Randomly cut springs in a harmonic fluorite lattice: the zero-point energy

Atoms of mass 1 (A) and 4 (B) on the infinite fluorite lattice (fcc A sites, bonded to B sites in all the tetrahedral holes) have one displacement x each. An A site (1/3 of all) has 8 neighbours, and a B site has 4 neighbours. A bond costs ½K(x_i − x_j)², with K = 1. Independently, with probability 1/2, each bond is removed.
Bound the quantum ground-state energy per atom, e, with ħ = 1.

Bounds and ranges, including those in percent, are rounded outwards (lower ends down, upper ends up). Gaps and other percentages come from the printed bounds.

Let ξ = 1 or 0 be the factor on a bond's stiffness, so that ξ_k = ⟨ξᵏ⟩ = 1/2 for every k ≥ 1. With D the force-constant matrix in mass-weighted coordinates, e = ½ tr √D per atom. This is 0.78609 to 0.78612 if every ξ = 1, and 0 if every ξ = 0. It is jointly concave in the ξ's and, as a trace norm, jointly convex in their square roots. By Jensen's inequality, the uniform crystal with ξ = 1/2 gives e ≤ 0.556, and that with ξ = 1/4 = ⟨√ξ⟩² gives e ≥ 0.393. The latter is also the energy of two pure domains, up to rounding.

At most μ₀ = 1 mode per atom can have ω > 0. The moments μ_k = tr Dᵏ per atom are sums over closed walks on the springs. Staying on one has the weight K(1/m_i + 1/m_j), and stepping to another at the same atom ±K/m. Using one bond j times brings a factor ξ_j:
μ₁ = (10/3)ξ₁ = 5/3
μ₂ = (25/6)ξ₂ + (115/6)ξ₁² = 55/8
μ₃ = (125/24)ξ₃ + (575/8)ξ₁ξ₂ + (449/4)ξ₁³ = 1661/48
μ₄ = (625/96)ξ₄ + (2875/24)ξ₁ξ₃ + (2515/32)ξ₂² + (6395/8)ξ₁²ξ₂ + (8977/16)ξ₁⁴ = 48087/256

Now 2e sums ω over the modes, and μ_k sums ω²ᵏ. By Hölder's inequality, e ≤ ½√(μ₀μ₁) ≤ 0.6455 and e ≥ ½√(μ₁³/μ₂) ≥ 0.4103. Polynomials that are nonnegative for ω ≥ 0 and have no odd power beyond ω, summed over the modes, do better:
(ω − 1)²(ω − 2.5)²(ω² + 7ω + 14.75) = ω⁶ − 17ω⁴ + 138.1875ω² − 214.375ω + 92.1875 ≥ 0, so 428.75e ≤ 92.1875μ₀ + 138.1875μ₁ − 17μ₂ + μ₃, or e ≤ 0.5604.
ω(ω − 1.5)²(ω − 2.5)²(316ω³ + 2528ω² + 7201ω + 7680) = 316ω⁸ − 5597ω⁶ + 36387.25ω⁴ − 129135.9375ω² + 108000ω ≥ 0, so 216000e ≥ 129135.9375μ₁ − 36387.25μ₂ + 5597μ₃ − 316μ₄, or e ≥ 0.4601.

Such polynomials with n double roots need the moments up to μ_2n, and the best roots are Gauss nodes. The moments are exact, from an expansion in the fluctuations of ξ with the listed number of terms.
n | μ_2n/μ_(2n−1) | terms | e ≥ | e ≤ | gap/upper bound | seconds from n − 1 to n
2 | 5.43 | 502 | 0.465 | 0.549 | 15% | 0.004
3 | 5.97 | 5898 | 0.498 | 0.536 | 7.1% | 0.02
4 | 6.38 | 67575 | 0.5098 | 0.5324 | 4.2% | 0.2
5 | 6.72 | 759367 | 0.5138 | 0.5298 | 3.0% | 4
In all, 0.5138 ≤ e ≤ 0.5298.

The random mixture lies 30.7% to 34.8% above two pure domains. At other probabilities, with n = 4:
probability | μ₁ | μ₂ | e ≥ | e ≤ | excess over domains
0.1 | 3 | 19.275 | 0.7371 | 0.7427 | 4.1% to 5.0%
0.25 | 2.5 | 13.90625 | 0.6614 | 0.6716 | 12.1% to 14.0%
0.75 | 5/6 | 215/96 | 0.3033 | 0.3178 | 54.3% to 61.8%
0.9 | 1/3 | 73/120 | 0.13679 | 0.13900 | 74.0% to 76.9%